Which operators carry a lower bound: one C–H σ bond and one C–Se π bond of selenoformaldehyde with its C–H4 bond stretched to 1.75 Å

Selenoformaldehyde (CH₂Se, SMILES C=[Se]), with its C–H4 bond stretched from 1.08 to 1.75 Å. Bond lengths in Å: C–Se 1.74. We keep 4 electrons in 4 atom-centred combinations of RHF/def2-SVP orbitals, and freeze the other 38. They are 1 = sp(C→H4), 2 = s(H4), 3 = p(C), 4 = p(Se).

Let a_p and b_p remove an up and a down electron from orbital p, and E_pq = a_p†a_q + b_p†b_q. Then H = Σ h_pq E_pq + ½ Σ (pq|rs) (E_pq E_rs − δ_qr E_ps) is defined by these rounded integrals, with h_pq = h_qp and (pq|rs) = (qp|rs) = (rs|pq). Any others are set to zero. That can drop small repulsion integrals, apart from their mean field, which we add to h. With that and the rounding, this H is only a model of the active space. Energies are in millihartree.
h11 = −1547, h22 = −1243, h33 = −1451, h44 = −1105, h12 = −147, h34 = −86
(11|11) = 667, (11|22) = 348, (11|33) = 549, (11|44) = 254, (22|22) = 658, (22|33) = 277, (22|44) = 174, (33|33) = 602, (33|44) = 271, (44|44) = 433
(12|12) = 9, (13|13) = 45, (14|14) = 2, (23|23) = 2, (34|34) = 5
(11|12) = −9, (11|34) = −14, (22|12) = 2, (22|34) = −2, (33|12) = −15, (33|34) = −10, (44|12) = −6
(13|14) = −5

E₀ is the lowest energy of this finite-basis H for 4 electrons with total spin 0. ⟨H⟩ is linear in the moments γ_pq = ⟨E_pq⟩ and Γ(pq|rs) = ⟨E_pq E_rs⟩ − δ_qr γ_ps, the spin-free one- and two-electron reduced density matrices (RDMs). As H is real, we can take the state to be real, with γ_pq = γ_qp and Γ(pq|rs) = Γ(rs|pq) = Γ(qp|sr). Minimizing ⟨H⟩ over all values of the moments that meet a chosen set of necessary conditions is a semidefinite program, and gives a lower bound (the variational 2-RDM method, or bootstrap).

Our operators are the excitations E_pq, the triplet excitations M_pq = √6 b_p†a_q, the singlet pairs S_pq = b_q a_p + b_p a_q, the triplet pairs T_pq = √6 a_q a_p, the hole pairs S† and T†, and c_p = √2 a_p and c†. The square roots only clear fractions. Averaging a state over all directions of its spin leaves γ and Γ unchanged, so we always do so, for trial states too. Then γ and Γ determine the averages of our operators' products. Normal ordering gives
⟨E_pq†E_rs⟩ = δ_pr γ_qs + Γ(qp|rs)
⟨M_pq†M_rs⟩ = 3δ_pr γ_qs − Γ(qp|rs) − 2Γ(qs|rp)
⟨S_pq†S_rs⟩ = Γ(pr|qs) + Γ(ps|qr)
⟨T_pq†T_rs⟩ = Γ(pr|qs) − Γ(ps|qr)
For holes, add 2δ_pq w_rs + 2δ_rs w_pq − δ_ps w_rq − δ_rq w_ps to each Γ(pq|rs), where w = δ − γ.

The N-representability conditions that we impose are:
- Sum rules, two for the number of electrons and one for the total spin: R = Σ γ_pp − 4, R_pq = Σ_r Γ(pq|rr) − 3γ_pq and V_pq = Σ_r Γ(pr|rq) are zero.
- Box bounds: 0 ≤ γ_pp ≤ 2, 0 ≤ Γ(pp|qq) ≤ 4, and any other γ is within ±1 and Γ within ±2.
- ⟨A†A⟩ ≥ 0 for each single operator A above.
- The square O†O has ⟨O†O⟩ ≥ 0 for every real combination O of the operators in a chosen basis, so that their moment matrix ⟨A†B⟩ is positive semidefinite. It has a block for each type of operator, and the constant 1 counts as type E. Complete blocks give the P (S, T), Q (S†, T†) and G (E, M) conditions.

This H is small enough to diagonalize, so we do that first. To make a trial state, we take the main kets of the exact lowest state, and optimize and round their amplitudes. This trial state, which we don't normalize, gives an upper bound. In its kets, pq creates the singlet pair a_p†b_q† + a_q†b_p†, and pp creates a_p†b_p†.
ψ = 50|12 34⟩ + 35|12 44⟩ + 31|11 34⟩ + 30|22 34⟩ + 29|11 44⟩ + 22|12 33⟩ + 18|22 44⟩ + 17|22 33⟩ + 13|11 33⟩ + 5|13 24⟩
Its energy is U ≈ −3832.236, and its correlation energy, counted from the determinant of its most occupied natural orbitals, is 69. The orbitals hold 1.03, 0.97, 0.88 and 1.12 electrons. By the gap we mean U minus the lower bound, and by a gain or loss a rise or fall of the lower bound. We also use E₀ to judge our progress and decide when to stop.

We start with all 73 operators in the basis. The bound is then −3835.48, and the gap is 3.24. Adding the T1 and T2 conditions as well, ⟨O†O + OO†⟩ ≥ 0 for every cubic O, would leave 0.397. The question is which of our operators the bound needs, if we let the gap grow to a limit of about 15. Choices are made before rounding, and ties or very near ties are broken arbitrarily. Gains, losses and computed bounds follow from the rounded gaps, so a very small gain or loss shows as zero. Moments, matrix entries, weights and other diagnostics are each rounded from unrounded values, so they can disagree in the last digits, or show as zero when small. Numbers are computed in floating point unless they are called proved. Proved bounds are rounded outwards, and the windows between them come from the printed numbers, as do percentages. By the minimizer we mean the optimal moments, taken near their analytic centre if they aren't unique.

Leaving aside the smallest blocks:
block | operators | gap without it | gap with no other block
E | 17 | 86.4 | 61.0
M | 16 | 6.99 | 148.4
S | 10 | 4.59 | 283.2
S† | 10 | 3.98 | 272.6
T | 6 | 3.24 | 575
T† | 6 | 3.24 | 575

The dual solution is a certificate: it writes ⟨H⟩ as the bound plus nonnegative terms, such as weighted squares. A term's slack is its value in ψ, so the slacks add up to the gap and show where the bound, or ψ, falls short. In a tight certificate, an operator's square can therefore have a large weight only if the operator nearly annihilates ψ. A certificate's split into squares isn't unique, so squares that we quote in different places can come from different splits.

These are some of the certificate's main squares:
weight | operator | slack
414 | E22 + 0.49 E11 + 0.33 E33 − 1.82 + … | 0.30
209 | E11 + 0.77 E33 − 0.32 E12 − 1.69 + … | 0.33
22 | M43 − 0.65 M44 + 0.27 M21 − 0.2 M34 + … | 0.14
22 | S33 − 0.56 S34 + 0.37 S11 − 0.17 S12 + … | 0.21
18 | S12† + 0.91 S11† + 0.66 S22† + 0.21 S33† + … | 0.27
15 | M33 − 0.82 M21 + 0.66 M22 − 0.61 M34 + … | 0.19
14 | E31 + 0.94 E42 − 0.3 E13 − 0.21 E24 + … | 0.99
11 | M12 + 0.84 M22 + 0.49 M34 − 0.39 M21 + … | 0.08
The sum E11 + E22 counts the electrons in sp(C→H4) and s(H4) together, and that number fluctuates much less than its parts: its variance is 0 in ψ, against 0.30 for E22 alone.
The operator E11 − E12 takes an electron from the antibonding combination of sp(C→H4) and s(H4), φ1 − φ2 (where φ_p is orbital p), which holds only 0.09 electrons. So its square averages to only 0.26 in ψ, against 1.4 for E11 alone.
The operator M44 + 0.9 M34 puts an electron into the bonding combination of p(Se) and p(C), φ4 + 0.9φ3, which already holds 1.88 electrons. So its square averages to only 0.26 in ψ, against 2.2 for M44 alone.

We first remove the whole of blocks T†, c and c†, which leaves a gap of 3.24. We then try removing each operator in turn, and drop E14, E41, E44, M11, M13, M14, M23, M24, M31, M32, M41, M42, S22, S13†, S14†, S23†, S24†, T13, T14, T23 and T24, which add little. That leaves a gap of 3.24. From here we remove one operator at a time. Removing an operator is like adding an infinite ε to its diagonal entry in the moment matrix. As ε grows, the bound falls at the rate Z, the operator's diagonal entry in the certificate's Gram matrix. But Z shrinks as other operators take over, at first over the range r = −Z/(dZ/dε). So Zr is a rough guide to the loss. It is usually too low, and far too low if the others can't take over fully. One extra solve gives Z and r for every operator, from the interior-point solver's Hessian on the central path at a barrier weight of gap/200. The first time, we try every removal by solving again. After that we try the four with the least Zr, five at random, and those that lost least when last tried. We take the one that loses least, and the tables show it with a random sample of the others that we tried.

Next we remove E23, which leaves a gap of 3.27.

With 37 operators left, the gap is 3.27. We try 13 removals, and show 9.
operator | Z | r | Zr | loss
E13 | 4.5 | 0.0087 | 0.039 | 0.42
E24 | 3.0 | 0.012 | 0.036 | 0.40
E32 | 0.27 | 0.091 | 0.025 | 0.04
E42 | 11 | 0.022 | 0.24 | 0.40
M33 | 15 | 0.013 | 0.20 | 0.37
M44 | 11 | 0.012 | 0.13 | 0.32
S33 | 20 | 0.011 | 0.22 | 2.92
S34 | 10 | 0.023 | 0.23 | 1.67
T34 | 3.2 | 0.010 | 0.032 | 0.51
We remove E32, which moves an electron from s(H4) to p(C).
The new minimizer has Γ(13|31) = −0.538 (−0.511 in ψ; coefficient 45 in ⟨H⟩, counting every term with this moment) and Γ(24|42) = −0.632 (−0.604 in ψ; coefficient 0 in ⟨H⟩). For A = E31, B = E42 and C = E32,
⟨A†A⟩ = γ11 + Γ(13|31) = 0.4935
⟨A†B⟩ = Γ(13|42) = −0.4072, ⟨B†B⟩ = γ22 + Γ(24|42) = 0.3360
⟨A†C⟩ = γ12 + Γ(13|32) = 0.508, ⟨B†C⟩ = Γ(23|42) = −0.396, ⟨C†C⟩ = γ22 + Γ(23|32) = 0.63
So O = A + B − 0.2C has ⟨O†O⟩ = −0.0045, against 0.069 in ψ.

With 36 operators left, the gap is 3.31. We try 11 removals, and show 7.
operator | Z | r | Zr | loss
E24 | 3.5 | 0.012 | 0.042 | 0.41
E42 | 11 | 0.015 | 0.17 | 0.50
M33 | 15 | 0.012 | 0.18 | 0.33
M44 | 11 | 0.011 | 0.12 | 0.29
S13 | 13 | 0.055 | 0.72 | 1.58
S44† | 8.4 | 0.0060 | 0.050 | 0.55
T34 | 3.3 | 0.010 | 0.033 | 0.54
We remove M44, which flips the spin in p(Se). That makes S34† matter more: its loss rises from 0.55 to 1.16.
The new minimizer has Γ(12|43) = 0.91 (0.88 in ψ; coefficient 0 in ⟨H⟩) and γ33 = 0.872 (0.877 in ψ). For A = M43, B = M44, C = M21 and D = M12,
⟨A†A⟩ = 3γ33 − 2Γ(33|44) − Γ(34|43) = 0.453
⟨A†B⟩ = 3γ34 − 3Γ(34|44) = 0.986, ⟨B†B⟩ = 3γ44 − 3Γ(44|44) = 2.164
⟨A†C⟩ = −Γ(12|43) − 2Γ(13|42) = −0.087, ⟨B†C⟩ = −Γ(12|44) − 2Γ(14|42) = 0.020, ⟨C†C⟩ = 3γ11 − 2Γ(11|22) − Γ(12|21) = 0.984
⟨A†D⟩ = −Γ(12|34) − 2Γ(14|32) = 0.070, ⟨B†D⟩ = −Γ(12|44) − 2Γ(14|42) = 0.020, ⟨C†D⟩ = −3Γ(12|12) = −0.856, ⟨D†D⟩ = 3γ22 − 2Γ(11|22) − Γ(12|21) = 0.782
So O = A − 0.5B + 0.42C + 0.4D has ⟨O†O⟩ = −0.014, against 0.0049 in ψ.

With 35 operators left, the gap is 3.60. We try 12 removals, and show 6.
operator | Z | r | Zr | loss
E22 | 377 | 0.051 | 19 | 44.6
E33 | 165 | 0.022 | 3.6 | 113.4
M33 | 8.0 | 0.025 | 0.20 | 0.19
S44 | 1.9 | 0.018 | 0.034 | 0.40
S22† | 13 | 0.032 | 0.42 | 4.46
T34 | 6.8 | 0.0072 | 0.049 | 0.55
We remove M33, which flips the spin in p(C). That makes S34 matter more: its loss rises from 2.27 to 8.62.
The new minimizer has Γ(13|32) = −0.410 (−0.397 in ψ; coefficient 0 in ⟨H⟩) and Γ(33|34) = 0.328 (0.336 in ψ; coefficient −20 in ⟨H⟩). For A = M34, B = M12, C = M33 and D = M21,
⟨A†A⟩ = 3γ44 − 2Γ(33|44) − Γ(34|43) = 1.214
⟨A†B⟩ = −Γ(12|43) − 2Γ(13|42) = −0.085, ⟨B†B⟩ = 3γ22 − 2Γ(11|22) − Γ(12|21) = 0.79
⟨A†C⟩ = 3γ34 − 3Γ(33|34) = 1.605, ⟨B†C⟩ = −Γ(12|33) − 2Γ(13|32) = 0.040, ⟨C†C⟩ = 3γ33 − 3Γ(33|33) = 2.15
⟨A†D⟩ = −Γ(12|34) − 2Γ(14|32) = 0.060, ⟨B†D⟩ = −3Γ(12|12) = −0.850, ⟨C†D⟩ = −Γ(12|33) − 2Γ(13|32) = 0.040, ⟨D†D⟩ = 3γ11 − 2Γ(11|22) − Γ(12|21) = 0.98
So O = A + 0.8B − 0.8C + 0.6D has ⟨O†O⟩ = −0.089, against 0.025 in ψ.

With 34 operators left, the gap is 3.79. We try 11 removals, and show 8.
operator | Z | r | Zr | loss
E13 | 13 | 0.015 | 0.20 | 0.53
E31 | 4.0 | 0.011 | 0.044 | 0.39
E42 | 5.9 | 0.0080 | 0.047 | 0.58
M12 | 25 | 0.13 | 3.3 | 7.57
M22 | 23 | 0.24 | 5.5 | 7.46
S44 | 9.2 | 0.041 | 0.38 | 1.76
S12† | 8.1 | 0.068 | 0.55 | 2.32
T12 | 14 | 0.0031 | 0.043 | 0.59
We remove E31, which moves an electron from sp(C→H4) to p(C).
The new minimizer has Γ(13|24) = 0.07 (0.00 in ψ; coefficient 0 in ⟨H⟩). For A = E13, B = E42, C = E24 and D = E31,
⟨A†A⟩ = γ33 + Γ(13|31) = 0.339
⟨A†B⟩ = Γ(13|24) = 0.067, ⟨B†B⟩ = γ22 + Γ(24|42) = 0.343
⟨A†C⟩ = Γ(13|42) = −0.408, ⟨B†C⟩ = Γ(24|24) = −0.017, ⟨C†C⟩ = γ44 + Γ(24|42) = 0.50
⟨A†D⟩ = Γ(13|13) = −0.035, ⟨B†D⟩ = Γ(13|42) = −0.408, ⟨C†D⟩ = Γ(13|24) = 0.067, ⟨D†D⟩ = γ11 + Γ(13|31) = 0.50
So O = A − B + 0.8C − 0.8D has ⟨O†O⟩ = −0.12, against 0.12 in ψ.

With 33 operators left, the gap is 4.18. We try 10 removals, and show 8.
operator | Z | r | Zr | loss
E11 | 186 | 0.012 | 2.2 | 3.40
E13 | 19 | 0.55 | 10 | 2.05
E24 | 12 | 0.58 | 7.0 | 2.05
E42 | 0.45 | 0.27 | 0.12 | 0.22
S12† | 6.7 | 0.061 | 0.41 | 2.02
S22† | 7.8 | 0.024 | 0.19 | 4.21
S34† | 15 | 0.17 | 2.6 | 2.25
T12 | 13 | 0.0025 | 0.033 | 0.22
We remove E42, which moves an electron from s(H4) to p(Se).
The new minimizer has Γ(13|24) = 0.08 (0.00 in ψ; coefficient 0 in ⟨H⟩) and Γ(13|31) = −0.533 (−0.511 in ψ; coefficient 45 in ⟨H⟩). For A = E13, B = E24 and C = E42,
⟨A†A⟩ = γ33 + Γ(13|31) = 0.338
⟨A†B⟩ = Γ(13|42) = −0.413, ⟨B†B⟩ = γ44 + Γ(24|42) = 0.504
⟨A†C⟩ = Γ(13|24) = 0.082, ⟨B†C⟩ = Γ(24|24) = −0.012, ⟨C†C⟩ = γ22 + Γ(24|42) = 0.34
So O = A + 0.8B − 0.2C has ⟨O†O⟩ = −0.016, against 0.073 in ψ.

Next we remove these, with the gap after each: T12 → 4.40; T34 → 4.40.

With 30 operators left, the gap is 4.40. We try 11 removals, and show 8.
operator | Z | r | Zr | loss
E33 | 138 | 0.012 | 1.7 | 137.7
E43 | 16 | 0.070 | 1.1 | 1.57
M21 | 12 | 0.12 | 1.4 | 1.59
M22 | 21 | 0.31 | 6.5 | 6.89
S44 | 15 | 0.025 | 0.38 | 1.61
S11† | 4.4 | 0.032 | 0.14 | 2.89
S12† | 4.3 | 0.061 | 0.26 | 1.82
S33† | 7.1 | 0.040 | 0.28 | 7.36
We remove E43, which moves an electron from p(C) to p(Se). That makes S44 matter more: its loss rises from 1.61 to 56.0.
The new minimizer has Γ(22|33) = 0.914 (0.884 in ψ) and Γ(12|33) = 0.84 (0.80 in ψ; coefficient −30 in ⟨H⟩). For A = E33, B = E22, C = E12 and D = E43,
⟨A†A⟩ = γ33 + Γ(33|33) = 1.037
⟨A†B⟩ = Γ(22|33) = 0.914, ⟨B†B⟩ = γ22 + Γ(22|22) = 1.255
⟨A†C⟩ = Γ(12|33) = 0.844, ⟨B†C⟩ = Γ(12|22) = 0.437, ⟨C†C⟩ = γ22 + Γ(12|21) = 1.69
⟨A†D⟩ = Γ(33|34) = 0.329, ⟨B†D⟩ = Γ(22|34) = 0.893, ⟨C†D⟩ = Γ(12|34) = 0.726, ⟨D†D⟩ = γ33 + Γ(34|43) = 1.60
So O = A − 0.9B − 0.5C + 0.5D has ⟨O†O⟩ = −0.058, against 0.074 in ψ.

With 29 operators left, the gap is 5.97. We try 17 removals, and show 7.
operator | Z | r | Zr | loss
E24 | 11 | 0.45 | 5.0 | 2.65
E34 | 0.54 | 0.53 | 0.29 | 1.59
M21 | 8.5 | 0.28 | 2.4 | 3.01
M34 | 4.7 | 0.16 | 0.75 | 3.06
M43 | 13 | 0.068 | 0.88 | 2.80
S11† | 3.1 | 0.11 | 0.34 | 3.57
S12† | 2.9 | 0.11 | 0.32 | 2.40
We remove E34, which moves an electron from p(Se) to p(C).

With 28 operators left, the gap is 7.56. We try 10 removals, and show 7.
operator | Z | r | Zr | loss
E33 | 19 | 3.1 | 59 | 145.6
M43 | 5.0 | 0.012 | 0.060 | 7.04
S12 | 2.0 | 0.087 | 0.17 | 1.56
S11† | 2.7 | 0.067 | 0.18 | 2.85
S12† | 2.9 | 0.073 | 0.21 | 1.56
S22† | 3.0 | 0.050 | 0.15 | 3.89
S44† | 76 | 0.10 | 7.6 | 23.4
We remove S12, which takes a singlet pair from sp(C→H4) and s(H4).
The new minimizer has Γ(13|23) = 0.27 (0.00 in ψ; coefficient 0 in ⟨H⟩), Γ(13|13) = −0.09 (0.00 in ψ; coefficient 45 in ⟨H⟩), Γ(11|11) = 0.32, Γ(11|12) = 0.47, Γ(11|22) = 0.70, Γ(12|21) = 0.70 and Γ(33|33) = 0.18. For O = S11 + 0.9 S33 − 0.8 S12,
⟨O†O⟩ = 2Γ(11|11) + 1.62Γ(33|33) + 0.64[Γ(11|22) + Γ(12|21)] + 3.6Γ(13|13) − 3.2Γ(11|12) − 2.88Γ(13|23) = 0.64 + 0.29 + 0.90 − 0.32 − 1.50 − 0.78 = −0.77, against 0.29 in ψ.

Next we remove S12†, which leaves a gap of 9.12.

With 26 operators left, the gap is 9.12. We try 12 removals, and show 6.
operator | Z | r | Zr | loss
E13 | 4.4 | 0.37 | 1.6 | 1.93
E21 | 23 | 3.0 | 69 | 43.2
M21 | 8.9 | 0.67 | 6.0 | 24.3
M34 | 1.3 | 0.52 | 0.68 | 17.59
S24 | 8.7 | 0.57 | 5.0 | 3.08
S22† | 1.7 | 0.17 | 0.29 | 3.59
We remove E13, which moves an electron from p(C) to sp(C→H4).
The new minimizer has Γ(13|42) = −0.73 (−0.40 in ψ; coefficient 0 in ⟨H⟩), γ33 = 0.90, γ44 = 1.10, Γ(13|31) = −0.66 and Γ(24|42) = −0.73. For O = E13 + 0.9 E24,
⟨O†O⟩ = [γ33 + Γ(13|31)] + 0.81[γ44 + Γ(24|42)] + 1.8Γ(13|42) = 0.24 + 0.30 − 1.31 = −0.77, against 0.066 in ψ.

Next we remove E24, which leaves a gap of 11.05.

With 24 operators left, the gap is 11.05. We try 10 removals, and show 9.
operator | Z | r | Zr | loss
E11 | 72 | 0.15 | 11 | 11.43
E12 | 46 | 2.3 | 106 | 57.0
M12 | 23 | 1.2 | 28 | 27.2
M34 | 1.4 | 0.26 | 0.36 | 15.66
M43 | 2.4 | 0.10 | 0.24 | 16.35
S23 | 2.8 | 0.20 | 0.56 | 1.15
S24 | 8.7 | 0.18 | 1.6 | 1.15
S22† | 1.7 | 0.16 | 0.27 | 3.61
S34† | 19 | 0.71 | 13 | 20.4
We remove S23, which takes a singlet pair from s(H4) and p(C).
The new minimizer has Γ(13|32) = −0.02 (−0.40 in ψ; coefficient 0 in ⟨H⟩), Γ(13|31) = −0.73 (−0.51 in ψ; coefficient 45 in ⟨H⟩), Γ(12|33) = 0.95 (0.80 in ψ; coefficient −30 in ⟨H⟩), Γ(11|33) = 0.87, Γ(22|33) = 0.93 and Γ(23|32) = −0.19. For O = S13 − 0.7 S23,
⟨O†O⟩ = [Γ(11|33) + Γ(13|31)] + 0.49[Γ(22|33) + Γ(23|32)] − 1.4[Γ(12|33) + Γ(13|32)] = 0.14 + 0.36 − 1.30 = −0.80, against 0.059 in ψ.

Next we remove S24, which leaves a gap of 12.20.

Every removal that we try now would take the gap past our limit, so we stop. A check of all the removals shows that the cheapest, of S22†, would raise it to 15.87. We end with these 22 operators, for which the bound is −3844.44 and the gap is 12.20:
Block E: 1, E11, E12, E21, E22, E33
Block M: M12, M21, M22, M34, M43
Block S: all but S12, S22, S23 and S24
Block S†: S11†, S22†, S33†, S34†, S44†

Losses don't add. Two operators that can stand in for each other lose more together than the sum, and two that need each other lose less. We try a random 40 of the 124 pairs that share an orbital or a block. These are the three that lose most relative to the sum, the two that lose least, and three more at random:
A | B | without A | without B | without both
1 | E22 | 22.3 | 73.7 | 184.0
E12 | S11† | 59.3 | 5.45 | 65.2
E21 | S13 | 43.5 | 30.6 | 69.8
M34 | S44† | 15.91 | 42.9 | 56.9
S11 | S11† | 18.9 | 5.45 | 112.5
S33 | S34 | 54.0 | 107.8 | 108.0
S33 | S33† | 54.0 | 6.93 | 133.7
S44 | S44† | 76.4 | 42.9 | 81.1

For comparison, a greedy search upwards from an empty basis picks these, with the gap after each: S11 and S33 → 581; S34 → 526; E11 and E44 → 457; E33 → 385; E12, E21 and E22 → 197.7; E34 and E43 → 88.8; S44 → 75.7; E32 and E42 → 58.4; M11, M12 and M21 → 28.97; M33 → 18.55; S22 → 15.00; M34 → 13.44; M43 → 11.60; E24 → 9.29.

For a proof in whole numbers, we take the conditions that we chose, and leave out operators or split blocks wherever that loses little. We then search for whole numbers near their sum-of-squares certificate for 4⟨H⟩, by lattice reduction and simulated annealing, having found nothing good enough for 2⟨H⟩. Each Gram matrix Z below is given by its lower triangle. It is positive semidefinite, since in Gaussian elimination no pivot is negative, and a zero pivot has only zeros beside it, and so Σ Z_AB ⟨A†B⟩ ≥ 0.

1: 905
E22: −694 878
E11: −227 −77 240
E12: −207 370 −102 178
E21: 95 −230 90 −118 82
E33: 111 −227 75 −112 76 72
Pivots: 905, 346, 0.77, 1.2, 0.35, 0.010

M22: 120
M12: 108 108
M21: −72 −54 54
M43: 14 12 −9 13
M34: 14 9 −12 10 9
Pivots: 120, 11, 0, 11, 0.28

S44: 203
S34: −158 151
S33: 28 −80 126
S11: 2 −18 35 10
Pivots: 203, 28, 1.2, 0.07

S13: 194
S14: −76 30
Pivots: 194, 0.23

S44†: 267
S34†: 120 71
S33†: −8 22 40
S11†: 0 8 10 18
S22†: 0 0 2 −13 12
Pivots: 267, 17, 1.4, 11, 0.11

Single squares, with |O|² = O†O: 228|T34†|²
Sum rules: −2906 R + 1080 R11 − 48 R12 + 790 R22 + 772 R33 + 40 R34 − 94 R44 − 42 V11 − 20 V22 + 28 V33 + 112 V34 + 20 V44
Subtract the averages of all these from 4⟨H⟩. For example, these coefficients of 4⟨H⟩ split as follows:
γ12: −1176 = −888 (E) − 432 (M) + 144 (sum rules)
γ34: −688 = −568 (S†) − 120 (sum rules)
Γ(11|12): −72 = −24 (E) − 48 (sum rules)
Γ(11|34): −112 = −152 (S) + 40 (sum rules)
Γ(12|21): 36 = 260 (E) − 162 (M) − 62 (sum rules)
Γ(12|33): −120 = −72 (E) − 48 (sum rules)
Γ(12|44): −48 = −48 (sum rules)
Γ(13|31): 180 = 194 (S) − 14 (sum rules)
Γ(13|41): −40 = −152 (S) + 112 (sum rules)
Γ(33|34): −80 = −320 (S) + 88 (S†) + 152 (sum rules)
The remainder is −15387 + 4Γ(22|22), which by the box bounds is at least −15387.
So E₀ ≥ −15387/4. The computed bound was −3844.44, so this shorter proof gives up 2.31.

With the trial state, we have proved −3846.75 ≤ E₀ ≤ −3832.23, a window of 14.52, or 21% of ψ's correlation energy. Our earlier diagonalization gave E₀ ≈ −3832.49, so the lower bound is off by 14.26 and the upper by 0.26.